# Anderson's bound from overlapping clusters, with boundary terms: 7 electrons in 5 orbitals of the methylthiyl radical

The methylthiyl radical (CH₃S, SMILES C[S]). Its heavy atoms lie in the xy plane. Bond lengths in Å: C–H5 1.09. We keep 7 electrons in 5 atom-centred combinations of ROHF/cc-pVDZ orbitals of the doublet, and freeze the other 18. They are 1 = s(S), 2 = sp(C→H5), 3 = s(H5), 4 = p(S), 5 = pz(S). Only the Coulomb integrals (pp|qq) and the larger exchange integrals (pq|pq) are kept, and the mean field of the others is included in h. Off-diagonal elements of h that are smaller than 40 millihartree are dropped.

H = Σ h_pq E_pq + ½ Σ (pq|rs) (E_pq E_rs − δ_qr E_ps), where E_pq = a†_p↑ a_q↑ + a†_p↓ a_q↓. It is defined by these rounded integrals, in units of 5 millihartree, with h_pq = h_qp and (pq|rs) = (qp|rs) = (rs|pq). Any others are zero.
h11 = −598, h22 = −448, h33 = −375, h44 = −511, h55 = −508, h23 = −79, h24 = 14
(11|11) = 111, (11|22) = 46, (11|33) = 38, (11|44) = 93, (11|55) = 93, (22|22) = 159, (22|33) = 99, (22|44) = 51, (22|55) = 52, (33|33) = 161, (33|44) = 42, (33|55) = 41, (44|44) = 94, (44|55) = 83, (55|55) = 93
(14|14) = 19, (15|15) = 19, (45|45) = 5

Proved bounds are rounded outwards, and the gaps between them come from the printed numbers. Means, estimates and other approximate numbers below are rounded one at a time, so a list of them can miss its exact total in the last digit, and one that shows as zero may just be small. The bounds and gains that are used to compare choices come from unrounded coefficients, so a proof with rounded ones can differ from them. Choices that are combined are tuned again together, so their gains do not simply add.

The aim is to bound the lowest energy E of 7 electrons from below. If H is a sum of terms H_c on small clusters, and each has the lowest level e_c, then every H_c − e_c is a sum of squares, and E ≥ Σ e_c. Let z1 = E_11 − 1 be the excess of electrons in orbital 1, S1 its spin, T12 = E_12 + E_21 a hop and P12 = (E_12² + E_21²)/2 a pair hop, and so on.

## A trial state

For an upper bound use a Gutzwiller state ψ. Start from the determinant with these molecular orbitals, given as unnormalized combinations of orbitals 1 to 5:
two electrons in each of (1, 0, 0, 0, 0), (0, 1, 1, 0, 0) and (0, 0, 1, 10, 0)
one up electron in (0, 0, 0, 0, 1)
Expand it in occupations of the original orbitals, and multiply each term by g_p for every doubly occupied p, with g = (1, 0.9, 0.7, 1, 1).
Summing exactly over its determinants gives ⟨z⟩ ≈ (1.00, 0.10, −0.09, 0.99, 0.00) and E ≤ −2269.15.

## Making H short-ranged

Choose a few clusters so that every hop and exchange integral lies in one, preferring those whose couplings are strong and share an orbital: A = {1, 2, 4}, B = {1, 4, 5} and C = {2, 3, 4}. We allow at most four clusters of three orbitals, and stop sooner if an extra one would add little in that respect.
In terms of the z, H has the constant −1823.5, the linear terms −291.5 z1 − 120.5 z2 − 74.5 z3 − 207 z4 − 204.5 z5, and the repulsion ½ Σ J_pq z_p z_q, with J_pq = (pp|qq) − ½ (pq|pq) for p ≠ q and J_pp = (pp|pp). An exchange integral also contributes (pq|pq)(P_pq − 2 S_p·S_q). The repulsion reaches beyond the clusters, so split it into a part that fits inside them and a long-ranged part W(z) that is a sum of squares when the charges add up to zero. The more is kept inside, the less is lost with W. Tuned numerically for clusters that share each term equally, and rounded, the part inside is
−15.4 z1² + 6.2 z2² + 13.8 z3² + 3.6 z4² + 14.5 z5² − 13.6 z1 z2 − 8.6 z1 z4 + 2.7 z1 z5 − 39.6 z2 z3 − 15.5 z2 z4 − 13.5 z3 z4 + 5.2 z4 z5
Exact elimination shows that the rest, W, is nonnegative for charges that add up to zero. So W(z − m) ≥ 0 for m = (1, 0.1, −0.1, 1, 0), which is near ⟨z⟩ and has the same sum as z. Dropping that square leaves W(z) − W(z − m), which has at most a constant and terms that are linear in z. Since Σ z = 2, we can also take a tuned chemical potential μ = −20.7 from every linear term and put it in the constant, which matters because the number of electrons in a cluster is not fixed. Then
H ≥ −2074.574 − 34.74 z1 + 27.1 z2 + 40.22 z3 − 6.3 z4 − 26.6 z5 − 15.4 z1² + 6.2 z2² + 13.8 z3² + 3.6 z4² + 14.5 z5² − 13.6 z1 z2 − 8.6 z1 z4 + 2.7 z1 z5 − 39.6 z2 z3 − 15.5 z2 z4 − 13.5 z3 z4 + 5.2 z4 z5 − 38 S1·S4 + 19 P14 − 38 S1·S5 + 19 P15 − 79 T23 + 14 T24 − 10 S4·S5 + 5 P45

## Equal shares

Divide each term about equally among the clusters that contain it:
HA = −17.4 z1 + 13.6 z2 − 2.1 z4 − 7.7 z1² + 3.1 z2² + 1.2 z4² − 13.6 z1 z2 − 4.3 z1 z4 − 19 S1·S4 + 9.5 P14 − 7.8 z2 z4 + 7 T24
HB = −17.34 z1 − 2.1 z4 − 26.6 z5 − 7.7 z1² + 1.2 z4² + 14.5 z5² − 4.3 z1 z4 − 19 S1·S4 + 9.5 P14 + 2.7 z1 z5 − 38 S1·S5 + 19 P15 + 5.2 z4 z5 − 10 S4·S5 + 5 P45
HC = 13.5 z2 + 40.22 z3 − 2.1 z4 + 3.1 z2² + 13.8 z3² + 1.2 z4² − 39.6 z2 z3 − 79 T23 − 7.7 z2 z4 + 7 T24 − 13.5 z3 z4

| cluster | lowest level, rounded down, with its three best numbers of electrons |
| --- | --- |
| A | −35 with 4 (singlet); −34.29 with 5 (doublet); −35 with 6 (singlet) |
| B | −34.43 with 4 (singlet); −34.44 with 5 (doublet); −34.44 with 6 (singlet) |
| C | −132.89 with 2 (singlet); −134.62 with 3 (doublet); −134.62 with 4 (singlet) |

So E ≥ −2074.574 − 35 − 34.44 − 134.62 = −2278.634.

## Where the clusters disagree

The bound can be low because we dropped a square, or because the separate ground states of the clusters fail to fit together into one state of all the electrons. To fit, they must at least agree about the orbitals that they share. We compare seven types of operator on those orbitals: charges, squared charges, products of charges, hops, spin couplings, pair hops and hops times charges, by which we mean (z_p + z_q) T_pq. The lowest levels are tied in B, so there we pick one of the ground states. Here are the means in those ground states, for up to three operators of each type, on which they differ most.

| operator | in each cluster | in ψ |
| --- | --- | --- |
| z2 | 1.00 in A, 0.11 in C | 0.10 |
| z4 | 1.00 in A, 0.00 in B, 0.01 in C | 0.99 |
| z2² | 1.00 in A, 0.42 in C | 0.40 |
| z4² | 1.00 in A, 0.00 in B, 0.01 in C | 0.99 |
| z1 z4 | 1.00 in A, 0.00 in B | 0.99 |
| z2 z4 | 1.00 in A, −0.01 in C | 0.10 |
| T24 | 0.00 in A, −0.23 in C | −0.17 |
| (z2 + z4) T24 | 0.00 in A, −0.06 in C | −0.11 |

Adding x times an operator to one cluster and taking it from another leaves the sum unchanged. To first order it raises the bound by x times the difference of the means, so it should be added where its mean is larger. But that holds only until another level of a cluster becomes its lowest, which can be almost at once, as tuning μ tends to leave two levels nearly tied. So the means are only a guide. Even operators that aren't in H can be moved.

Here is the bound when some types of operator may be moved in the best way, with μ and the split of the repulsion tuned again each time (computed, not proved). With exactly equal shares it is about −2278.52, and all the types together would give about −2269.34. To find which of them matter, add them one at a time, best first. Stop at four, or once all the rest would gain less than 1 millihartree or 8% of the remaining gap to the upper bound. Besides rounding, two things can make a proof fall short of these bounds: its tuning favours small coefficients, and leaves W a safety margin.

Alone: charges, −2274.97; squared charges, −2277.69; products of charges, −2276.15; hops, −2271.31; spin couplings, −2274.67; pair hops, −2275.67; hops times charges, −2278.45. Take the hops.

Adding next: charges, −2270.17; squared charges, −2269.44; products of charges, −2270.37; spin couplings, −2271.31; pair hops, −2271.31; hops times charges, −2271.31. Take the squared charges.

## A second bound

Tuned again for that choice, and rounded, the part inside is
−17.2 z1² + 63.5 z2² + 74.5 z3² + 7.4 z4² + 9.6 z5² − 7.4 z1 z2 − 6.7 z1 z4 − 0.7 z1 z5 + 77.4 z2 z3 − 3 z2 z4 − 0.7 z3 z4 + 4.2 z4 z5
Exact elimination shows that the new W is also nonnegative for charges that add up to zero. With the same m, and μ = −29.8,
H ≥ −2088.274 − 24.56 z1 + 17.74 z2 + 36.96 z3 − 6.67 z4 − 13.1 z5 − 17.2 z1² + 63.5 z2² + 74.5 z3² + 7.4 z4² + 9.6 z5² − 7.4 z1 z2 − 6.7 z1 z4 − 0.7 z1 z5 + 77.4 z2 z3 − 3 z2 z4 − 0.7 z3 z4 + 4.2 z4 z5 − 38 S1·S4 + 19 P14 − 38 S1·S5 + 19 P15 − 79 T23 + 14 T24 − 10 S4·S5 + 5 P45

Letting the hops and squared charges move, and rounding, gives
HA = −12.3 z1 + 8.9 z2 − 2.2 z4 − 8.6 z1² + 4.1 z4² − 7.4 z1 z2 − 3.4 z1 z4 − 19 S1·S4 + 9.5 P14 − 1.5 z2 z4 + 0.2 T24
HB = −12.26 z1 − 2.2 z4 − 13.1 z5 − 8.6 z1² + 1.4 z4² + 9.6 z5² − 3.3 z1 z4 − 19 S1·S4 + 9.5 P14 − 0.7 z1 z5 − 38 S1·S5 + 19 P15 + 4.2 z4 z5 − 10 S4·S5 + 5 P45
HC = 8.84 z2 + 36.96 z3 − 2.27 z4 + 63.5 z2² + 74.5 z3² + 1.9 z4² + 77.4 z2 z3 − 79 T23 − 1.5 z2 z4 + 13.8 T24 − 0.7 z3 z4

| cluster | lowest level, rounded down, with its three best numbers of electrons |
| --- | --- |
| A | −22.41 with 3 (doublet); −22.46 with 4 (singlet); −22.42 with 5 (doublet) |
| B | −25.16 with 4 (singlet); −25.06 with 5 (doublet); −24.96 with 6 (singlet) |
| C | −130.21 with 2 (singlet); −133.9 with 3 (doublet); −133.89 with 4 (singlet) |

So E ≥ −2088.274 − 22.46 − 25.16 − 133.9 = −2269.794.

The lower bound is at most 0.65 below the upper bound. Evaluating each nonnegative part in ψ shows where that slack lies.

| part | slack |
| --- | --- |
| the dropped square W(z − m) | 0.17 |
| cluster A, above its lowest level | 0.05 |
| cluster B, above its lowest level | 0.23 |
| cluster C, above its lowest level | 0.19 |
| rounding of the total and of the rows above | 0.01 |

## Result

So, rounding outwards, −2269.80 ≤ E ≤ −2269.15 is proved for this Hamiltonian. The window is 0.65 wide (about 3.3 millihartree). Diagonalizing in floating point gives E ≈ −2269.33, which isn't part of the proof.

# The same method for 7 electrons in 5 orbitals of the methylthiyl radical with its C–H5 bond stretched to 1.30 Å

The methylthiyl radical (CH₃S, SMILES C[S]), with its C–H5 bond stretched from 1.09 to 1.30 Å. Its heavy atoms lie in the xy plane. We keep 7 electrons in 5 atom-centred combinations of ROHF/cc-pVDZ orbitals of the doublet, and freeze the other 18. They are 1 = s(S), 2 = sp(C→H5), 3 = s(H5), 4 = p(S), 5 = pz(S). Only the Coulomb integrals (pp|qq) and the larger exchange integrals (pq|pq) are kept, and the mean field of the others is included in h. Off-diagonal elements of h that are smaller than 40 millihartree are dropped.

H = Σ h_pq E_pq + ½ Σ (pq|rs) (E_pq E_rs − δ_qr E_ps), where E_pq = a†_p↑ a_q↑ + a†_p↓ a_q↓. It is defined by these rounded integrals, in units of 5 millihartree, with h_pq = h_qp and (pq|rs) = (qp|rs) = (rs|pq). Any others are zero.
h11 = −597, h22 = −434, h33 = −366, h44 = −509, h55 = −506, h23 = −56, h24 = 15
(11|11) = 111, (11|22) = 46, (11|33) = 36, (11|44) = 94, (11|55) = 93, (22|22) = 150, (22|33) = 88, (22|44) = 51, (22|55) = 51, (33|33) = 151, (33|44) = 40, (33|55) = 39, (44|44) = 95, (44|55) = 84, (55|55) = 93
(14|14) = 19, (15|15) = 19, (45|45) = 5

The aim is to bound the lowest energy E of 7 electrons from below.

## A trial state

For an upper bound use a Gutzwiller state ψ. Start from the determinant with these molecular orbitals, given as unnormalized combinations of orbitals 1 to 5:
two electrons in each of (1, 0, 0, 0, 0), (0, 9, 10, 0, 0) and (0, −1, 1, 20, 0)
one up electron in (0, 0, 0, 0, 1)
Expand it in occupations of the original orbitals, and multiply each term by g_p for every doubly occupied p, with g = (1, 0.95, 0.6, 0.8, 1).
Summing exactly over its determinants gives ⟨z⟩ ≈ (1.00, 0.10, −0.09, 0.99, 0.00) and E ≤ −2207.28.

## Making H short-ranged

Choose a few clusters so that every hop and exchange integral lies in one, preferring those whose couplings are strong and share an orbital: A = {1, 2, 4}, B = {1, 4, 5} and C = {2, 3, 4}. We allow at most four clusters of three orbitals, and stop sooner if an extra one would add little in that respect.
In terms of the z, H has the constant −1811.5, the linear terms −291.5 z1 − 123 z2 − 87.5 z3 − 204.5 z4 − 204.5 z5, and the repulsion ½ Σ J_pq z_p z_q, with J_pq = (pp|qq) − ½ (pq|pq) for p ≠ q and J_pp = (pp|pp). An exchange integral also contributes (pq|pq)(P_pq − 2 S_p·S_q). The repulsion reaches beyond the clusters, so split it into a part that fits inside them and a long-ranged part W(z) that is a sum of squares when the charges add up to zero. Tuned numerically for clusters that share each term equally, and rounded, the part inside is
−10.9 z1² + 11 z2² + 19.7 z3² + 2.5 z4² + 15.7 z5² − 7.4 z1 z2 − 10.8 z1 z4 + 1.3 z1 z5 − 31.3 z2 z3 − 18.3 z2 z4 − 17.4 z3 z4 + 5.9 z4 z5
Exact elimination shows that the rest, W, is nonnegative for charges that add up to zero. So W(z − m) ≥ 0 for m = (1, 0.1, −0.1, 1, 0), which is near ⟨z⟩ and has the same sum as z. Dropping that square leaves W(z) − W(z − m), which has at most a constant and terms that are linear in z. Since Σ z = 2, we can also take a tuned chemical potential μ = −14 from every linear term and put it in the constant, which matters because the number of electrons in a cluster is not fixed. Then
H ≥ −2049.135 − 47.66 z1 + 14.57 z2 + 20.67 z3 − 4.01 z4 − 31.5 z5 − 10.9 z1² + 11 z2² + 19.7 z3² + 2.5 z4² + 15.7 z5² − 7.4 z1 z2 − 10.8 z1 z4 + 1.3 z1 z5 − 31.3 z2 z3 − 18.3 z2 z4 − 17.4 z3 z4 + 5.9 z4 z5 − 38 S1·S4 + 19 P14 − 38 S1·S5 + 19 P15 − 56 T23 + 15 T24 − 10 S4·S5 + 5 P45

## Equal shares

Divide each term about equally among the clusters that contain it:
HA = −23.8 z1 + 7.3 z2 − 1.3 z4 − 5.5 z1² + 5.5 z2² + 0.8 z4² − 7.4 z1 z2 − 5.4 z1 z4 − 19 S1·S4 + 9.5 P14 − 9.2 z2 z4 + 7.5 T24
HB = −23.86 z1 − 1.3 z4 − 31.5 z5 − 5.4 z1² + 0.8 z4² + 15.7 z5² − 5.4 z1 z4 − 19 S1·S4 + 9.5 P14 + 1.3 z1 z5 − 38 S1·S5 + 19 P15 + 5.9 z4 z5 − 10 S4·S5 + 5 P45
HC = 7.27 z2 + 20.67 z3 − 1.41 z4 + 5.5 z2² + 19.7 z3² + 0.9 z4² − 31.3 z2 z3 − 56 T23 − 9.1 z2 z4 + 7.5 T24 − 17.4 z3 z4

| cluster | lowest level, rounded down, with its three best numbers of electrons |
| --- | --- |
| A | −39.02 with 4 (singlet); −38.95 with 5 (doublet); −39 with 6 (singlet) |
| B | −43.85 with 4 (singlet); −43.76 with 5 (doublet); −43.76 with 6 (singlet) |
| C | −88.27 with 2 (singlet); −88.8 with 3 (doublet); −88.8 with 4 (singlet) |

So E ≥ −2049.135 − 39.02 − 43.85 − 88.8 = −2220.805.

## Where the clusters disagree

The bound can be low because we dropped a square, or because the separate ground states of the clusters fail to fit together into one state of all the electrons. Here are the means in those ground states, for up to three operators of each type, on which they differ most.

| operator | in each cluster | in ψ |
| --- | --- | --- |
| z1 | 1.00 in A, 0.95 in B | 1.00 |
| z2 | −0.14 in A, 0.06 in C | 0.10 |
| z4 | 0.14 in A, −0.95 in B, 0.01 in C | 0.99 |
| z2² | 0.31 in A, 0.39 in C | 0.37 |
| z4² | 0.31 in A, 1.00 in B, 0.02 in C | 0.99 |
| z1 z4 | 0.14 in A, −1.00 in B | 0.99 |
| P14 | −0.02 in A, −0.30 in B | 0.00 |
| z2 z4 | −0.31 in A, −0.01 in C | 0.09 |
| T24 | −1.79 in A, −0.28 in C | −0.21 |
| S2·S4 | −0.52 in A, −0.01 in C | 0.00 |
| P24 | 0.27 in A, 0.01 in C | 0.00 |
| (z2 + z4) T24 | 0.00 in A, −0.05 in C | −0.14 |

Here is the bound when some types of operator may be moved in the best way, with μ and the split of the repulsion tuned again each time (computed, not proved). With exactly equal shares it is about −2220.61, and all the types together would give about −2209.74.

Alone: charges, −2216.36; squared charges, −2219.62; products of charges, −2218.08; hops, −2213.46; spin couplings, −2216.11; pair hops, −2217.75; hops times charges, −2220.58. Take the hops.

Adding next: charges, −2211.79; squared charges, −2209.81; products of charges, −2212.11; spin couplings, −2213.29; pair hops, −2213.37; hops times charges, −2213.44. Take the squared charges.

## A second bound

Tuned again for that choice, and rounded, the part inside is
−6 z1² + 64.1 z2² + 76.6 z3² + 7.2 z4² + 6.3 z5² − 4.8 z1 z2 + 4.5 z1 z4 + 3.4 z1 z5 + 78.4 z2 z3 + z3 z4 + 1.1 z4 z5
Exact elimination shows that the new W is also nonnegative for charges that add up to zero. With the same m, and μ = −29.6,
H ≥ −2055.182 − 57.42 z1 + 9.62 z2 + 18.28 z3 − 13.1 z4 − 13.2 z5 − 6 z1² + 64.1 z2² + 76.6 z3² + 7.2 z4² + 6.3 z5² − 4.8 z1 z2 + 4.5 z1 z4 + 3.4 z1 z5 + 78.4 z2 z3 + z3 z4 + 1.1 z4 z5 − 38 S1·S4 + 19 P14 − 38 S1·S5 + 19 P15 − 56 T23 + 15 T24 − 10 S4·S5 + 5 P45

Letting the hops and squared charges move, and rounding, gives
HA = −28.7 z1 + 4.8 z2 − 4.4 z4 − 3 z1² + 2.1 z4² − 4.8 z1 z2 + 2.3 z1 z4 − 19 S1·S4 + 9.5 P14
HB = −28.72 z1 − 4.4 z4 − 13.2 z5 − 3 z1² + 1.1 z4² + 6.3 z5² + 2.2 z1 z4 − 19 S1·S4 + 9.5 P14 + 3.4 z1 z5 − 38 S1·S5 + 19 P15 + 1.1 z4 z5 − 10 S4·S5 + 5 P45
HC = 4.82 z2 + 18.28 z3 − 4.3 z4 + 64.1 z2² + 76.6 z3² + 4 z4² + 78.4 z2 z3 − 56 T23 + 15 T24 + z3 z4

| cluster | lowest level, rounded down, with its three best numbers of electrons |
| --- | --- |
| A | −31.7 with 3 (doublet); −31.7 with 4 (singlet); −31.7 with 6 (singlet) |
| B | −35.11 with 4 (singlet); −35.22 with 5 (doublet); −35.22 with 6 (singlet) |
| C | −80.11 with 2 (singlet); −87.86 with 3 (doublet); −87.8 with 4 (singlet) |

So E ≥ −2055.182 − 31.7 − 35.22 − 87.86 = −2209.962.

The lower bound is at most 2.69 below the upper bound.

| part | slack |
| --- | --- |
| the dropped square W(z − m) | 0.07 |
| cluster A, above its lowest level | 0.00 |
| cluster B, above its lowest level | 2.41 |
| cluster C, above its lowest level | 0.19 |
| rounding of the total and of the rows above | 0.02 |

## Result

So, rounding outwards, −2209.97 ≤ E ≤ −2207.28 is proved for this Hamiltonian. The window is 2.69 wide (about 13 millihartree). Diagonalizing in floating point gives E ≈ −2209.74, which isn't part of the proof.

# The same method for 7 electrons in 5 orbitals of the methylthiyl radical with its C–H5 bond stretched to 2.25 Å

The methylthiyl radical (CH₃S, SMILES C[S]), with its C–H5 bond stretched from 1.09 to 2.25 Å. Its heavy atoms lie in the xy plane. We keep 7 electrons in 5 atom-centred combinations of ROHF/cc-pVDZ orbitals of the doublet, and freeze the other 18. They are 1 = s(S), 2 = sp(C→H5), 3 = s(H5), 4 = p(S), 5 = pz(S). Only the Coulomb integrals (pp|qq) and the larger exchange integrals (pq|pq) are kept, and the mean field of the others is included in h. Off-diagonal elements of h that are smaller than 40 millihartree are dropped.

H = Σ h_pq E_pq + ½ Σ (pq|rs) (E_pq E_rs − δ_qr E_ps), where E_pq = a†_p↑ a_q↑ + a†_p↓ a_q↓. It is defined by these rounded integrals, in units of 5 millihartree, with h_pq = h_qp and (pq|rs) = (qp|rs) = (rs|pq). Any others are zero.
h11 = −591, h22 = −388, h33 = −309, h44 = −502, h55 = −499, h23 = −16, h24 = 16
(11|11) = 112, (11|22) = 45, (11|33) = 30, (11|44) = 94, (11|55) = 94, (22|22) = 122, (22|33) = 56, (22|44) = 51, (22|55) = 51, (33|33) = 122, (33|44) = 33, (33|55) = 32, (44|44) = 96, (44|55) = 84, (55|55) = 94
(14|14) = 19, (15|15) = 19, (45|45) = 5

The aim is to bound the lowest energy E of 7 electrons from below.

## A trial state

For an upper bound use a Gutzwiller state ψ. Start from the determinant with these molecular orbitals, given as unnormalized combinations of orbitals 1 to 5:
two electrons in each of (1, 0, 0, 0, 0), (0, 9, 20, −1, 0) and (0, −3, 3, 20, 0)
one up electron in (0, 0, 0, 0, 1)
Expand it in occupations of the original orbitals, and multiply each term by g_p for every doubly occupied p, with g = (1, 0.85, 0.2, 0.65, 1).
Summing exactly over its determinants gives ⟨z⟩ ≈ (1.00, 0.04, 0.04, 0.92, 0.00) and E ≤ −2064.38.

## Making H short-ranged

Choose a few clusters so that every hop and exchange integral lies in one, preferring those whose couplings are strong and share an orbital: A = {1, 2, 4}, B = {1, 4, 5}, C = {2, 3, 4} and D = {2, 4, 5}. We allow at most four clusters of three orbitals, and stop sooner if an extra one would add little in that respect.
In terms of the z, H has the constant −1740.5, the linear terms −291 z1 − 124 z2 − 97 z3 − 204 z4 − 203 z5, and the repulsion ½ Σ J_pq z_p z_q, with J_pq = (pp|qq) − ½ (pq|pq) for p ≠ q and J_pp = (pp|pp). An exchange integral also contributes (pq|pq)(P_pq − 2 S_p·S_q). The repulsion reaches beyond the clusters, so split it into a part that fits inside them and a long-ranged part W(z) that is a sum of squares when the charges add up to zero. Tuned numerically for clusters that share each term equally, and rounded, the part inside is
−13.3 z1² + 23.7 z2² + 57.3 z3² + 5.2 z4² + 13.7 z5² − 13.3 z1 z2 − 4.9 z1 z4 + 0.7 z1 z5 + 15.2 z2 z3 − 24.2 z2 z4 − 12.7 z2 z5 − 10.2 z3 z4 + 5.7 z4 z5
Exact elimination shows that the rest, W, is nonnegative for charges that add up to zero. So W(z − m) ≥ 0 for m = (1, 0, 0.1, 0.9, 0), which is near ⟨z⟩ and has the same sum as z. Dropping that square leaves W(z) − W(z − m), which has at most a constant and terms that are linear in z. Since Σ z = 2, we can also take a tuned chemical potential μ = −27.4 from every linear term and put it in the constant, which matters because the number of electrons in a cluster is not fixed. Then
H ≥ −1986.653 − 41.54 z1 + 33.46 z2 + 0.02 z3 − 5.84 z4 − 20.38 z5 − 13.3 z1² + 23.7 z2² + 57.3 z3² + 5.2 z4² + 13.7 z5² − 13.3 z1 z2 − 4.9 z1 z4 + 0.7 z1 z5 + 15.2 z2 z3 − 24.2 z2 z4 − 12.7 z2 z5 − 10.2 z3 z4 + 5.7 z4 z5 − 38 S1·S4 + 19 P14 − 38 S1·S5 + 19 P15 − 16 T23 + 16 T24 − 10 S4·S5 + 5 P45

## Equal shares

Divide each term about equally among the clusters that contain it:
HA = −20.8 z1 + 11.2 z2 − 1.5 z4 − 6.7 z1² + 7.9 z2² + 1.3 z4² − 13.3 z1 z2 − 2.5 z1 z4 − 19 S1·S4 + 9.5 P14 − 8.1 z2 z4 + 5.3 T24
HB = −20.74 z1 − 1.5 z4 − 10.2 z5 − 6.6 z1² + 1.3 z4² + 6.8 z5² − 2.4 z1 z4 − 19 S1·S4 + 9.5 P14 + 0.7 z1 z5 − 38 S1·S5 + 19 P15 + 2.9 z4 z5 − 5 S4·S5 + 2.5 P45
HC = 11.2 z2 + 0.02 z3 − 1.5 z4 + 7.9 z2² + 57.3 z3² + 1.3 z4² + 15.2 z2 z3 − 16 T23 − 8.1 z2 z4 + 5.3 T24 − 10.2 z3 z4
HD = 11.06 z2 − 1.34 z4 − 10.18 z5 + 7.9 z2² + 1.3 z4² + 6.9 z5² − 8 z2 z4 + 5.4 T24 − 12.7 z2 z5 + 2.8 z4 z5 − 5 S4·S5 + 2.5 P45

| cluster | lowest level, rounded down, with its three best numbers of electrons |
| --- | --- |
| A | −32.67 with 4 (singlet); −32.75 with 5 (doublet); −32.5 with 6 (singlet) |
| B | −30.13 with 4 (singlet); −30.04 with 5 (doublet); −29.74 with 6 (singlet) |
| C | −16.05 with 2 (singlet); −17.28 with 3 (doublet); −17.31 with 4 (singlet) |
| D | −8.52 with 1 (doublet); −7.34 with 2 (triplet); −8.59 with 4 (singlet) |

So E ≥ −1986.653 − 32.75 − 30.13 − 17.31 − 8.59 = −2075.433.

## Where the clusters disagree

The bound can be low because we dropped a square, or because the separate ground states of the clusters fail to fit together into one state of all the electrons. Here are the means in those ground states, for up to three operators of each type, on which they differ most.

| operator | in each cluster | in ψ |
| --- | --- | --- |
| z1 | 1.00 in A, 0.82 in B | 1.00 |
| z2 | 0.19 in A, −0.06 in C, 0.05 in D | 0.04 |
| z4 | 0.81 in A, −0.70 in B, 0.97 in C, −0.05 in D | 0.92 |
| z2² | 0.19 in A, 0.23 in C, 0.20 in D | 0.20 |
| z4² | 0.81 in A, 1.00 in B, 0.97 in C, 0.20 in D | 0.92 |
| z1 z4 | 0.81 in A, −0.88 in B | 0.92 |
| P14 | 0.00 in A, −0.55 in B | 0.00 |
| z2 z4 | 0.00 in A, −0.08 in C, −0.20 in D | −0.03 |
| T24 | −0.78 in A, −0.36 in C, −1.58 in D | −0.56 |
| S2·S4 | 0.00 in A, 0.00 in C, −0.60 in D | −0.01 |
| P24 | 0.00 in A, 0.00 in C, 0.19 in D | 0.01 |
| (z2 + z4) T24 | −0.78 in A, −0.28 in C, 0.00 in D | −0.44 |
| z4 z5 | −0.82 in B, −0.05 in D | 0.00 |
| P45 | 0.45 in B, −0.01 in D | 0.00 |

Here is the bound when some types of operator may be moved in the best way, with μ and the split of the repulsion tuned again each time (computed, not proved). With exactly equal shares it is about −2075.03, and all the types together would give about −2067.37.

Alone: charges, −2072.06; squared charges, −2074.75; products of charges, −2074.50; hops, −2072.77; spin couplings, −2071.67; pair hops, −2074.05; hops times charges, −2075.01. Take the spin couplings.

Adding next: charges, −2068.89; squared charges, −2070.54; products of charges, −2070.99; hops, −2071.07; pair hops, −2071.03; hops times charges, −2071.17. Take the charges.

Adding next: squared charges, −2067.85; products of charges, −2068.67; hops, −2068.48; pair hops, −2068.39; hops times charges, −2068.88. Take the squared charges.

Adding next: products of charges, −2067.71; hops, −2067.39; pair hops, −2067.74; hops times charges, −2067.85. Take the hops.

## A second bound

Tuned again for that choice, and rounded, the part inside is
19.8 z1² + 47.1 z2² + 67.2 z3² + 7.1 z4² + 8.8 z5² − 5 z1 z2 + 7.5 z1 z4 + 10.1 z1 z5 + 48.4 z2 z3 − 3.7 z2 z4 − z2 z5 − 1.6 z3 z4 + 2.5 z4 z5
Exact elimination shows that the new W is also nonnegative for charges that add up to zero. With the same m, and μ = −32,
H ≥ −1949.181 − 114.3 z1 + 7.99 z2 − 5.1 z3 − 17.92 z4 − 22.3 z5 + 19.8 z1² + 47.1 z2² + 67.2 z3² + 7.1 z4² + 8.8 z5² − 5 z1 z2 + 7.5 z1 z4 + 10.1 z1 z5 + 48.4 z2 z3 − 3.7 z2 z4 − z2 z5 − 1.6 z3 z4 + 2.5 z4 z5 − 38 S1·S4 + 19 P14 − 38 S1·S5 + 19 P15 − 16 T23 + 16 T24 − 10 S4·S5 + 5 P45

Letting the spin couplings, charges, squared charges and hops move, and rounding, gives
HA = −57.1 z1 + 5.1 z2 − 4.4 z4 + 9.9 z1² + 0.1 z2² + 1.8 z4² − 5 z1 z2 + 3.8 z1 z4 − 19 S1·S4 + 9.5 P14 − 1.2 z2 z4 + 0.6 T24 − 0.6 S2·S4
HB = −57.2 z1 − 5.6 z4 − 14.7 z5 + 9.9 z1² + 0.6 z4² + 3.3 z5² + 3.7 z1 z4 − 19 S1·S4 + 9.5 P14 + 10.1 z1 z5 − 38 S1·S5 + 19 P15 + 1.3 z4 z5 − 5 S4·S5 + 2.5 P45
HC = 1.9 z2 − 5.1 z3 − 6.1 z4 + 46.8 z2² + 67.2 z3² + 2.9 z4² + 48.4 z2 z3 − 16 T23 − 1.2 z2 z4 + 14.7 T24 + 1.2 S2·S4 − 1.6 z3 z4
HD = 0.99 z2 − 1.82 z4 − 7.6 z5 + 0.2 z2² + 1.8 z4² + 5.5 z5² − 1.3 z2 z4 + 0.7 T24 − 0.6 S2·S4 − z2 z5 + 1.2 z4 z5 − 5 S4·S5 + 2.5 P45

| cluster | lowest level, rounded down, with its three best numbers of electrons |
| --- | --- |
| A | −47.41 with 3 (doublet); −47.35 with 4 (triplet); −47.29 with 5 (doublet) |
| B | −48.55 with 4 (triplet); −48.6 with 5 (doublet); −48.6 with 6 (singlet) |
| C | −8.75 with 2 (singlet); −20.2 with 3 (doublet); −20.19 with 4 (singlet) |
| D | −2.14 with 3 (doublet); −2.27 with 4 (singlet); −2.28 with 5 (doublet) |

So E ≥ −1949.181 − 47.41 − 48.6 − 20.2 − 2.28 = −2067.671.

The lower bound is at most 3.30 below the upper bound.

| part | slack |
| --- | --- |
| the dropped square W(z − m) | 0.02 |
| cluster A, above its lowest level | 1.04 |
| cluster B, above its lowest level | 0.11 |
| cluster C, above its lowest level | 0.13 |
| cluster D, above its lowest level | 1.99 |
| rounding of the total and of the rows above | 0.01 |

## Result

So, rounding outwards, −2067.68 ≤ E ≤ −2064.38 is proved for this Hamiltonian. The window is 3.30 wide (about 17 millihartree). Diagonalizing in floating point gives E ≈ −2067.37, which isn't part of the proof.